Li₄H¹²⁺ as a bow tie, lowest π state: a lower bound from the local energy, built term by term

An electron moves around these fixed nuclei, with positions (x, y, z) in bohr:
  1: charge 1 at (0, 0, 0)
  2: charge 3 at (1.57, 0.72, 0)
  3: charge 3 at (1.57, −0.72, 0)
  4: charge 3 at (−1.57, 0.72, 0)
  5: charge 3 at (−1.57, −0.72, 0)
E is the lowest level that is odd in z. In atomic units, without the constant repulsion between the nuclei, H = −∇²/2 + V, where V is the sum over the nuclei of −(charge)/(distance from the nucleus). The lowest such state is χ = z times a positive function, as it has no nodes beyond those that its symmetry forces. Since ∇²χ = 0, ∇²(χf) = χΔf, where Δf = ∇²f + 2∇χ·∇f/χ.
A variational calculation with many Gaussians gives E ≈ −5.692 (computed). The task is to prove a lower bound without a basis set.

Terms that are alike share a coefficient, and are written as sums:
  Σ is over all the nuclei
  Σ_A is over nucleus 1
  Σ_B is over nuclei 2, 3, 4 and 5
  Σ_K is over the pairs (2, 3) and (4, 5), 1.4 apart
  Σ_L is over the pairs (1, 2), (1, 3), (1, 4) and (1, 5), 1.7 apart
Inside a sum, a is the electron's distance from the first nucleus and b from the second. So |∇a| = 1 and Δa = 4/a, and c = ∇a·∇b is the cosine of the angle between the directions to the two nuclei. Also r² = x² + y² + z².

The local energy of φ = χ exp(−S) is
  W = Hφ/φ = V + ΔS/2 − |∇S|²/2.
For any state ψ of this symmetry, integration by parts gives ⟨ψ|H − W|ψ⟩ = ∫|∇ψ − ψ∇φ/φ|²/2 ≥ 0, so E ≥ inf W (Barta's inequality). Here S must be finite inside the region. It may have cusps, but no kink across a surface, which would add a delta function to W. W is concave in the coefficients of S, so optimizing them is a convex problem with one constraint for each configuration, and only a few constraints are active. Adding a multiple of f to S changes W at the rate Δf/2 − ∇S·∇f. It can raise the best bound by at most its coefficient times the sum of these rates, weighted by the active constraints' Lagrange multipliers. Limits are for ε → 0⁺. Where W diverges, the constraint is that its leading coefficient is not negative, and the rates are those of that coefficient. The rates use the printed coefficients. Multipliers and optimized values are only computed. The multipliers add up to 1, apart from those where W diverges, and negligible ones are left out. “Proved” means that W ≥ the bound was verified for all configurations by interval arithmetic on boxes, with 1/r as a coordinate far away, and with each pole bounded through its coefficient. Proved bounds are rounded down, and the gaps and their percentages come from the bounds and E as printed.

Start with S = α Σ_A(a) + β Σ_B(a), a product of orbitals on all the nuclei. W's poles at the nuclei must not be negative, so α ≥ 1/2 and β ≥ 3/2. But far away all the ∇a are parallel, so |∇S|² tends to at least 169/4, and the best bound is only −169/8. S needs each cusp only near its own nucleus.

Each new term comes from a scan of simple ones, with additive constants sized from the variational calculation. Every candidate in turn is added, with all the coefficients roughly optimized, and one is picked by how close its bound comes to the computed E, with a penalty for a long formula. The other candidates shown are sampled afterwards, favouring those that gain, but leaving out any that beat it or nearly tie. Pairs of the candidates shown are tried too, though some may be skipped. A pair is kept only if it looks clearly better than those tried that include the term picked and have no tiny coefficient. The search also tries dropping a term that it added earlier, or changing any additive constant in it. These tries are reported only when they are adopted.

Round 1. About 170 candidates are tried for a term γf, including these:
  f = ln(0.5 Σ_A(exp(−0.8a)) + Σ_B(exp(−0.8a))).
  f = z²/(0.3 + r²)², Δf = 6/(0.3 + r²)² − 36z²/(0.3 + r²)³ + 24r²z²/(0.3 + r²)⁴.
  f = Σ_L((a − b)⁴), Δf = Σ_L(16(a − b)³/a − 16(a − b)³/b + 24(1 − c)(a − b)²).
  f = y²/√(3 + r²), Δf = −9y²/((3 + r²)√(3 + r²)) + 3r²y²/((3 + r²)²√(3 + r²)) + 2/√(3 + r²).
With all the coefficients optimized again:
  f | best γ | bound
  ln(0.5 Σ_A(exp(−0.8a)) + Σ_B(exp(−0.8a))) | −2.9 | −5.81
  z²/(0.3 + r²)² | no gain (meaning under about 1% of what is left to gain)
  Σ_L((a − b)⁴) | −0.044 | −6.61
  y²/√(3 + r²) | no gain
Keep ln(0.5 Σ_A(exp(−0.8a)) + Σ_B(exp(−0.8a))), so that S = α Σ_A(a) + β Σ_B(a) + γ ln(0.5 Σ_A(exp(−0.8a)) + Σ_B(exp(−0.8a))).
With γ = −2.93, β = 0.18 and α = −0.25, E ≥ −5.817 is proved, which leaves a gap of 0.13 to the computed E.
At the optimum, the active constraints are:
  (1) (1.35, 0, 0.95), 1.2 from nuclei 2 and 3: multiplier 0.86
  (2) (2.2, 1, 0), 0.69 from nucleus 2: multiplier 0.08
  (3) (0.5, 0, 0), 0.50 from nucleus 1: multiplier 0.06

Round 2. About 150 candidates are tried for a term δf, including these:
  f = y²/(3 + r²)², Δf = 2/(3 + r²)² − 36y²/(3 + r²)³ + 24r²y²/(3 + r²)⁴.
  f = Σ_K(1/(a + b)), Δf = Σ_K(−4/(a(a + b)²) − 4/(b(a + b)²) + 4(1 + c)/(a + b)³).
  f = Σ_B(√(1 + a²)), Δf = Σ_B(5/√(1 + a²) − a²/((1 + a²)√(1 + a²))).
  f = ln(1 + r²), Δf = 10/(1 + r²) − 4r²/(1 + r²)².
  f = Σ_L(ln(a² + b²)), Δf = Σ_L(20/(a² + b²) − 4a²/(a² + b²)² − 4b²/(a² + b²)² − 8abc/(a² + b²)²).
With all the coefficients optimized again:
  f | rates at (1), (2), (3) | weighted sum | best δ | bound
  y²/(3 + r²)² | 0.031, −0.0026, 0.095 | 0.032 | 0.79 | −5.795
  Σ_K(1/(a + b)) | 0.12, 0.39, −0.34 | 0.11 | 0.19 | −5.800
  Σ_B(√(1 + a²)) | 0.25, −4.1, 4.4 | 0.15 | 0.25 | −5.781
  ln(1 + r²) | −0.234, −1.34, 3.75 | −0.083 | −0.095 | −5.813
  Σ_L(ln(a² + b²)) | −0.702, −5.25, 12.4 | −0.28 | no gain
Keep Σ_B(√(1 + a²)), so that S = α Σ_A(a) + β Σ_B(a) + γ ln(0.5 Σ_A(exp(−0.8a)) + Σ_B(exp(−0.8a))) + δ Σ_B(√(1 + a²)).
With δ = 0.25, γ = −3.1, β = −0.06 and α = −0.27, E ≥ −5.784 is proved, which leaves a gap of 0.092.

Round 3. About 140 candidates are tried for a term ηf, including these:
  f = Σ_K(1/(1 + ab)), Δf = Σ_K(−4a/(b(1 + ab)²) − 4b/(a(1 + ab)²) − 2c/(1 + ab)² + 2a²/(1 + ab)³ + 2b²/(1 + ab)³ + 4abc/(1 + ab)³).
  f = Σ_K(ln(3 + (a − b)²)), Δf = Σ_K(8(a − b)/(a(3 + (a − b)²)) − 8(a − b)/(b(3 + (a − b)²)) + 4(1 − c)/(3 + (a − b)²) + 8(a − b)²(c − 1)/(3 + (a − b)²)²).
  f = x²/√(1 + r²), Δf = −9x²/((1 + r²)√(1 + r²)) + 3r²x²/((1 + r²)²√(1 + r²)) + 2/√(1 + r²).
  f = ln(Σ(1/(0.5 + a)²)), for which, with m for the sum, ∇m = Σ((−2/(0.5 + a)³)∇a), Δm = Σ(6/(0.5 + a)⁴ − 8/(a(0.5 + a)³)) and Δf = Δm/m − |∇m|²/m².
  f = ln(Σ(exp(−3a))), for which, with m for the sum, ∇m = Σ((−3 exp(−3a))∇a), Δm = Σ((9 − 12/a) exp(−3a)) and Δf = Δm/m − |∇m|²/m².
With all the coefficients optimized again:
  f | best η | bound
  Σ_K(1/(1 + ab)) | −0.51 | −5.771
  Σ_K(ln(3 + (a − b)²)) | 0.091 | −5.754
  x²/√(1 + r²) | −0.052 | −5.771
  ln(Σ(1/(0.5 + a)²)) | no gain
  ln(Σ(exp(−3a))) | 0.027 | −5.766
Keep Σ_K(ln(3 + (a − b)²)), so that S = α Σ_A(a) + β Σ_B(a) + γ ln(0.5 Σ_A(exp(−0.8a)) + Σ_B(exp(−0.8a))) + δ Σ_B(√(1 + a²)) + η Σ_K(ln(3 + (a − b)²)).
With η = 0.09, δ = 0.25, γ = −3.28, β = −0.1 and α = −0.275, E ≥ −5.756 is proved, which leaves a gap of 0.064.

Round 4. About 140 candidates are tried for a term ζf, including these:
  f = y²/√(0.3 + r²), Δf = −9y²/((0.3 + r²)√(0.3 + r²)) + 3r²y²/((0.3 + r²)²√(0.3 + r²)) + 2/√(0.3 + r²).
  f = Σ_K((a − b)⁴), Δf = Σ_K(16(a − b)³/a − 16(a − b)³/b + 24(1 − c)(a − b)²).
  f = Σ_L((a − b)⁴).
  f = ln(0.2 Σ_A(exp(−1.2a)) + Σ_B(exp(−1.2a))).
  f = Σ_L(ln(3 + (a − b)²)), Δf = Σ_L(8(a − b)/(a(3 + (a − b)²)) − 8(a − b)/(b(3 + (a − b)²)) + 4(1 − c)/(3 + (a − b)²) + 8(a − b)²(c − 1)/(3 + (a − b)²)²).
With all the coefficients optimized again:
  f | best ζ | bound
  y²/√(0.3 + r²) | 0.020 | −5.751
  Σ_K((a − b)⁴) | −0.0023 | −5.753
  Σ_L((a − b)⁴) | −0.0014 | −5.751
  ln(0.2 Σ_A(exp(−1.2a)) + Σ_B(exp(−1.2a))) | −0.57 | −5.737
  Σ_L(ln(3 + (a − b)²)) | 0.061 | −5.743
Keep ln(0.2 Σ_A(exp(−1.2a)) + Σ_B(exp(−1.2a))), so that S = α Σ_A(a) + β Σ_B(a) + γ ln(0.5 Σ_A(exp(−0.8a)) + Σ_B(exp(−0.8a))) + δ Σ_B(√(1 + a²)) + η Σ_K(ln(3 + (a − b)²)) + ζ ln(0.2 Σ_A(exp(−1.2a)) + Σ_B(exp(−1.2a))).
With ζ = −0.6, η = 0.16, δ = 0.24, γ = −2.16, β = −0.077 and α = −0.163, E ≥ −5.739 is proved, which leaves a gap of 0.047.
At the optimum, the active constraints are:
  (1) (0.7, 0.1, 0.9), 1.1 from nucleus 1: multiplier 0.42
  (2) (0.95, 0.27, 1.07), 1.3 from nucleus 2: multiplier 0.38
  (3) (2.05, 1.39, 0), 0.82 from nucleus 2: multiplier 0.16
  (4) (0, 0.6, 0.4), 0.72 from nucleus 1: multiplier 0.03
  (5) (1.63, 0.8, 0), 0.10 from nucleus 2: multiplier 0.01

Round 5. Try other constants in the term Σ_B(√(1 + a²)), written as Σ_B(√(k + a²)):
  k = 0.2: −5.761
  k = 0.5: −5.750
  k = 3: −5.720
  k = 5: −5.729
Keep k = 3, so that S = α Σ_A(a) + β Σ_B(a) + γ ln(0.5 Σ_A(exp(−0.8a)) + Σ_B(exp(−0.8a))) + δ Σ_B(√(3 + a²)) + η Σ_K(ln(3 + (a − b)²)) + ζ ln(0.2 Σ_A(exp(−1.2a)) + Σ_B(exp(−1.2a))).
With ζ = −0.7, η = 0.162, δ = 0.3, γ = −2.15, β = −0.146 and α = −0.082, E ≥ −5.722 is proved, which leaves a gap of 0.030.
At the optimum, the active constraints are:
  (1) (0.99, 0.17, 0.81), 1.1 from nucleus 2: multiplier 0.59
  (2) (0, 0.82, 0.71), 1.1 from nucleus 1: multiplier 0.18
  (3) (2.2, 2.1, 0), 1.5 from nucleus 2: multiplier 0.15
  (4) (1.92, 0.92, 0), 0.40 from nucleus 2: multiplier 0.08

Round 6. About 120 candidates are tried for a term κf, including these:
  f = Σ_L((a − b)⁴).
  f = Σ_K(1/(3 + ab)), Δf = Σ_K(−4a/(b(3 + ab)²) − 4b/(a(3 + ab)²) − 2c/(3 + ab)² + 2a²/(3 + ab)³ + 2b²/(3 + ab)³ + 4abc/(3 + ab)³).
  f = Σ_L(ab/(a + b)), Δf = Σ_L(4a/(b(a + b)) + 4b/(a(a + b)) + 2c/(a + b) − 2a(3 + c)/(a + b)² − 2b(3 + c)/(a + b)² + 4ab(1 + c)/(a + b)³).
  f = ln(Σ(1/(5 + a²))), for which, with m for the sum, ∇m = Σ((−2a/(5 + a²)²)∇a), Δm = Σ(8a²/(5 + a²)³ − 10/(5 + a²)²) and Δf = Δm/m − |∇m|²/m².
  f = Σ_L(ln(3 + (a − b)²)).
  f = Σ_K(1/(a + b)).
With all the coefficients optimized again:
  f | rates at (1), (2), (3), (4) | weighted sum | best κ | bound
  Σ_L((a − b)⁴) | −1.6, 11, −5.0, −88 | −6.8 | −0.0011 | −5.7147
  Σ_K(1/(3 + ab)) | −0.038, 0.0076, 0.20, −0.21 | −0.0079 | −0.21 | −5.7187
  Σ_L(ab/(a + b)) | 0.75, 0.21, −3.9, −0.71 | −0.16 | −0.067 | −5.7148
  ln(Σ(1/(5 + a²))) | −0.20, −0.095, 0.72, 0.15 | −0.015 | −0.082 | −5.7193
  Σ_L(ln(3 + (a − b)²)) | 0.92, 0.42, −0.042, −2.5 | 0.41 | 0.036 | −5.7114
  Σ_K(1/(a + b)) | 0.0024, 0.055, 0.28, 0.038 | 0.056 | 0.040 | −5.7187
Keep Σ_L(ln(3 + (a − b)²)), so that S = α Σ_A(a) + β Σ_B(a) + γ ln(0.5 Σ_A(exp(−0.8a)) + Σ_B(exp(−0.8a))) + δ Σ_B(√(3 + a²)) + η Σ_K(ln(3 + (a − b)²)) + ζ ln(0.2 Σ_A(exp(−1.2a)) + Σ_B(exp(−1.2a))) + κ Σ_L(ln(3 + (a − b)²)).
With κ = 0.036, ζ = −0.56, η = 0.15, δ = 0.3, γ = −2.52, β = −0.179 and α = −0.084, E ≥ −5.712 is proved, which leaves a gap of 0.020.
At the optimum, the active constraints are:
  (1) (1.26, 0.35, 0.7), 0.85 from nucleus 2: multiplier 0.4
  (2) (0, 0.59, 0.69), 0.91 from nucleus 1: multiplier 0.3
  (3) (1.8, 1, 1.4), 1.4 from nucleus 2: multiplier 0.25
  (4) (2, 0.8, 0), 0.44 from nucleus 2: multiplier 0.05

Round 7. About 120 candidates are tried for a term νf, including these:
  f = ln(1 + r²).
  f = Σ_L(1/(0.3 + ab)), Δf = Σ_L(−4a/(b(0.3 + ab)²) − 4b/(a(0.3 + ab)²) − 2c/(0.3 + ab)² + 2a²/(0.3 + ab)³ + 2b²/(0.3 + ab)³ + 4abc/(0.3 + ab)³).
  f = Σ_K(ab/(a + b)), Δf = Σ_K(4a/(b(a + b)) + 4b/(a(a + b)) + 2c/(a + b) − 2a(3 + c)/(a + b)² − 2b(3 + c)/(a + b)² + 4ab(1 + c)/(a + b)³).
  f = Σ_L(1/(1 + ab)), Δf = Σ_L(−4a/(b(1 + ab)²) − 4b/(a(1 + ab)²) − 2c/(1 + ab)² + 2a²/(1 + ab)³ + 2b²/(1 + ab)³ + 4abc/(1 + ab)³).
  f = Σ_L(b/(1 + a)), Δf = Σ_L(4/(b(1 + a)) − 4b/(a(1 + a)²) − 2c/(1 + a)² + 2b/(1 + a)³).
The rates are left out, because not all their weighted sums are reliable.
With all the coefficients optimized again:
  f | best ν | bound
  ln(1 + r²) | 0.12 | −5.7067
  Σ_L(1/(0.3 + ab)) | 0.0014 | −5.7108
  Σ_K(ab/(a + b)) | −0.023 | −5.7111
  Σ_L(1/(1 + ab)) | 0.024 | −5.7095
  Σ_L(b/(1 + a)) | 0.044 | −5.7080
Keep ln(1 + r²), so that S = α Σ_A(a) + β Σ_B(a) + γ ln(0.5 Σ_A(exp(−0.8a)) + Σ_B(exp(−0.8a))) + δ Σ_B(√(3 + a²)) + η Σ_K(ln(3 + (a − b)²)) + ζ ln(0.2 Σ_A(exp(−1.2a)) + Σ_B(exp(−1.2a))) + κ Σ_L(ln(3 + (a − b)²)) + ν ln(1 + r²).
With ν = 0.12, κ = 0.04, ζ = −0.64, η = 0.15, δ = 0.343, γ = −2.38, β = −0.194 and α = −0.228, E ≥ −5.7075 is proved, which leaves a gap of 0.016.

In all, S = −0.228 Σ_A(a) − 0.194 Σ_B(a) − 2.38 ln(0.5 Σ_A(exp(−0.8a)) + Σ_B(exp(−0.8a))) + 0.343 Σ_B(√(3 + a²)) + 0.15 Σ_K(ln(3 + (a − b)²)) − 0.64 ln(0.2 Σ_A(exp(−1.2a)) + Σ_B(exp(−1.2a))) + 0.04 Σ_L(ln(3 + (a − b)²)) + 0.12 ln(1 + r²)
gives E ≥ −5.7075. The gap is 0.27% of the binding energy, −E.